Charge transfer with three strictly correlated electrons on 9 sites of a square lattice

A finite lattice model has three electrons, at most two per site. The sites are A (2,0), B (3,0), C (0,1), D (1,1), E (2,1), F (3,1), G (2,2), H (3,2), J (2,3):

      A B
  C D E F
      G H
      J

The gate-screened pair energy 200(1/r − 1/√(r² + 4)) is rounded to w = 111, 60, 29, 23, 13, 11, 10 at squared distances r² = 1, 2, 4, 5, 8, 9, 10. A pair on one site has w = 170. For 0 ≤ x ≤ 0.55 the mean occupations are ρ = A 0.05 + x, B x, C 0.35, D 0.3, E 0.25, F 0.2, G 0.55 − x, H 0.35, J 0.95 − x. A plan is a mixture of configurations (lists of occupied sites) with these means, and V(x) is the least mean repulsion of any plan.

The pair energies are
    A   B   C   D   E   F   G   H   J
A 170 111  23  60 111  60  29  23  11
B     170  10  23  60 111  23  29  10
C         170 111  29  11  23  10  13
D             170 111  29  60  23  23
E                 170 111 111  60  29
F                     170  60 111  23
G                         170 111 111
H                             170  60
J                                 170

Lower bounds. For a potential u on the sites, let c be the least of repulsion minus summed u over the 156 configurations. Averaging over a plan gives V(x) ≥ c + Σ u_i ρ_i(x), a line of slope u_A + u_B − u_G − u_J. Each u below is optimal at the stated x, and a configuration that attains c is in brackets.
1. At x = 0, u = (7, 0, 3, 50, 93, 50, 169, 81, 103) has c = 151 − 279 = −128 (AGJ) and Σuρ = 268.8 − 265x, so V ≥ 140.8 − 265x.
2. At x = 0.55, u = (126, 95, 0, 50, 93, 57, 31, 19, 0) has c = 163 − 252 = −89 (ABG) and Σuρ = 79.65 + 190x, so V ≥ −9.35 + 190x.
3. Lines 1 and 2 cross at x = 0.33, where u = (47, 28, 0, 38, 90, 56, 85, 66, 38) has c = 75 − 132 = −57 (ACG) and Σuρ = 153.4 − 48x, so V ≥ 96.4 − 48x.
4. Lines 1 and 3 cross at x ≈ 0.20, where u = (38, 19, 0, 50, 93, 47, 135, 78, 76) has c = 75 − 173 = −98 (ACG) and Σuρ = 223.3 − 154x, so V ≥ 125.3 − 154x.
5. Lines 2 and 3 cross at x ≈ 0.44, where u = (69, 38, 0, 50, 93, 57, 38, 19, 0) has c = 94 − 126 = −32 (ACF) and Σuρ = 80.65 + 69x, so V ≥ 48.65 + 69x.
6. Lines 1 and 4 cross at x ≈ 0.14, where u = (16, 9, 0, 28, 71, 47, 135, 78, 88) has c = 151 − 239 = −88 (AGJ) and Σuρ = 221.5 − 198x, so V ≥ 133.5 − 198x.
7. Lines 3 and 4 cross at x ≈ 0.27, where u = (47, 28, 0, 50, 102, 56, 109, 78, 50) has c = 75 − 156 = −81 (ACG) and Σuρ = 188.8 − 84x, so V ≥ 107.8 − 84x.
8. Lines 3 and 5 cross at x ≈ 0.41, where u = (69, 38, 0, 50, 93, 57, 76, 57, 38) has c = 75 − 145 = −70 (ACG) and Σuρ = 150.95 − 7x, so V ≥ 80.95 − 7x.
9. Lines 2 and 5 cross at x ≈ 0.48, where u = (119, 88, 0, 50, 93, 57, 38, 19, 0) has c = 163 − 245 = −82 (ABG) and Σuρ = 83.15 + 169x, so V ≥ 1.15 + 169x.
10. Lines 1 and 6 cross at x ≈ 0.11, where u = (7, 0, 3, 31, 74, 50, 150, 81, 103) has c = 151 − 260 = −109 (AGJ) and Σuρ = 247.9 − 246x, so V ≥ 138.9 − 246x.
11. Lines 4 and 6 cross at x ≈ 0.19, where u = (28, 9, 0, 40, 83, 47, 135, 78, 76) has c = 75 − 163 = −88 (ACG) and Σuρ = 217.3 − 174x, so V ≥ 129.3 − 174x.
12. Lines 3 and 8 cross at x ≈ 0.38, where u = (57, 38, 0, 38, 81, 57, 76, 57, 38) has c = 75 − 133 = −58 (ACG) and Σuρ = 143.75 − 19x, so V ≥ 85.75 − 19x.
13. Lines 3 and 12 cross at x ≈ 0.37, where u = (47, 28, 0, 38, 81, 47, 76, 57, 38) has c = 75 − 123 = −48 (ACG) and Σuρ = 141.25 − 39x, so V ≥ 93.25 − 39x.

Upper bounds. At both ends, and wherever the highest line changes, a plan attains it:
x = 0: 0.3 CGJ + 0.25 EHJ + 0.1 DFJ + 0.1 DGJ + 0.1 DHJ + 0.05 AGJ + 0.05 CFG + 0.05 FGJ costs 0.3·147 + 0.25·149 + 0.1·75 + 0.1·194 + 0.1·106 + 0.05·151 + 0.05·94 + 0.05·194 = 140.8.
Lines 1 and 10, x = 1.9/19 = 0.1: 0.25 DHJ + 0.15 AGJ + 0.15 CEJ + 0.15 CFG + 0.1 BGJ + 0.1 EHJ + 0.05 CGJ + 0.05 DFJ costs 0.25·106 + 0.15·151 + 0.15·71 + 0.15·94 + 0.1·144 + 0.1·149 + 0.05·147 + 0.05·75 = 114.3.
Lines 10 and 6, x = 5.4/48 = 0.1125: 0.275 DHJ + 0.175 CEJ + 0.1625 AGJ + 0.1625 CFG + 0.1125 BGJ + 0.075 EHJ + 0.025 DFJ + 0.0125 CFJ costs 0.275·106 + 0.175·71 + 0.1625·151 + 0.1625·94 + 0.1125·144 + 0.075·149 + 0.025·75 + 0.0125·47 = 111.225.
Lines 6 and 11, x = 4.2/24 = 0.175: 0.175 BCG + 0.15 AGJ + 0.15 DFJ + 0.15 DHJ + 0.125 CEJ + 0.125 EHJ + 0.075 AHJ + 0.05 CFG costs 0.175·56 + 0.15·151 + 0.15·75 + 0.15·106 + 0.125·71 + 0.125·149 + 0.075·94 + 0.05·94 = 98.85.
Lines 11 and 4, x = 4/20 = 0.2: 0.2 BCG + 0.2 DFJ + 0.15 EHJ + 0.1 AGJ + 0.1 AHJ + 0.1 CEJ + 0.1 DHJ + 0.05 ACG costs 0.2·56 + 0.2·75 + 0.15·149 + 0.1·151 + 0.1·94 + 0.1·71 + 0.1·106 + 0.05·75 = 94.5.
Lines 4 and 7, x = 17.5/70 = 0.25: 0.25 AHJ + 0.2 DFJ + 0.15 BCG + 0.15 CEJ + 0.1 BDG + 0.1 EHJ + 0.05 ACG costs 0.25·94 + 0.2·75 + 0.15·56 + 0.15·71 + 0.1·106 + 0.1·149 + 0.05·75 = 86.8.
Lines 7 and 3, x = 11.4/36 = 19/60: 13/60 AHJ + 0.2 DFJ + 0.15 ACG + 2/15 BEJ + 0.1 BDH + 1/12 BCG + 1/12 CEJ + 1/30 CEH costs (13/60)·94 + 0.2·75 + 0.15·75 + (2/15)·99 + 0.1·75 + (1/12)·56 + (1/12)·71 + (1/30)·99 = 81.2.
Lines 3 and 13, x = 3.15/9 = 0.35: 0.2 BEJ + 0.2 DFJ + 0.15 ACG + 0.15 AHJ + 0.1 ACH + 0.1 BDH + 0.05 BCG + 0.05 CEJ costs 0.2·99 + 0.2·75 + 0.15·75 + 0.15·94 + 0.1·56 + 0.1·75 + 0.05·56 + 0.05·71 = 79.6.
Lines 13 and 12, x = 7.5/20 = 0.375: 0.25 BEJ + 0.2 DFJ + 0.175 ACH + 0.15 ACG + 0.1 AHJ + 0.075 BDH + 0.025 BCG + 0.025 BDJ costs 0.25·99 + 0.2·75 + 0.175·56 + 0.15·75 + 0.1·94 + 0.075·75 + 0.025·56 + 0.025·56 = 78.625.
Lines 12 and 8, x = 4.8/12 = 0.4: 0.25 BEJ + 0.2 ACH + 0.15 ACG + 0.15 DFJ + 0.1 BDH + 0.05 AFJ + 0.05 AHJ + 0.05 BDJ costs 0.25·99 + 0.2·56 + 0.15·75 + 0.15·75 + 0.1·75 + 0.05·94 + 0.05·94 + 0.05·56 = 78.15.
Lines 8 and 5, x = 32.3/76 = 0.425: 0.25 BEJ + 0.225 ACH + 0.125 ACG + 0.1 AFJ + 0.1 BDH + 0.1 DFJ + 0.075 BDJ + 0.025 ADH costs 0.25·99 + 0.225·56 + 0.125·75 + 0.1·94 + 0.1·75 + 0.1·75 + 0.075·56 + 0.025·106 = 77.975.
Lines 5 and 9, x = 47.5/100 = 0.475: 0.2 AFJ + 0.175 ACH + 0.15 BEJ + 0.125 BDJ + 0.1 BCE + 0.1 BDH + 0.075 ACG + 0.075 ADH costs 0.2·94 + 0.175·56 + 0.15·99 + 0.125·56 + 0.1·99 + 0.1·75 + 0.075·75 + 0.075·106 = 81.425.
Lines 9 and 2, x = 10.5/21 = 0.5: 0.2 ACH + 0.2 AFJ + 0.15 BCE + 0.15 BDJ + 0.1 ADH + 0.1 BEJ + 0.05 ABG + 0.05 BDH costs 0.2·56 + 0.2·94 + 0.15·99 + 0.15·56 + 0.1·106 + 0.1·99 + 0.05·163 + 0.05·75 = 85.65.
x = 0.55: 0.25 BCE + 0.2 AFJ + 0.15 ABJ + 0.15 ADH + 0.1 ACH + 0.1 BDH + 0.05 BDJ costs 0.25·99 + 0.2·94 + 0.15·132 + 0.15·106 + 0.1·56 + 0.1·75 + 0.05·56 = 95.15.
Mixing neighbouring plans attains it in between, so V is exact throughout. Its greatest sag below its end-to-end chord is 33.32, and relative to that the largest gap was 82% with 2 lines, 22% with 3, 13% with 4, 6.2% with 5, 4.8% with 6, 3.9% with 7, 1.3% with 8, 0.83% with 9 to 11 and 0.47% with 12.

At a kink two potentials are optimal, so their difference stops a combination of counts n from fluctuating:
x | slope | in every optimal plan
0.1 | −265 → −246 | n(DEG) = 1
0.1125 | −246 → −198 | n(AB) − n(GJ) = −1
0.175 | −198 → −174 | n(ADE) − n(J) = 0
0.2 | −174 → −154 | n(ABDE) = 1
0.25 | −154 → −84 | 35n(GJ) + 9n(CDH) = 44
19/60 | −84 → −48 | n(ABCF) − n(G) = 1
0.35 | −48 → −39 | n(EFGH) = 1
0.375 | −39 → −19 | n(ABF) = 1
0.4 | −19 → −7 | n(ADE) = 1
0.425 | −7 → 69 | n(GHJ) = 1
0.475 | 69 → 169 | n(AB) = 1
0.5 | 169 → 190 | n(AB) − n(G) = 1
For any bias b between 69 and 169, V(x) − bx is least at x = 0.475.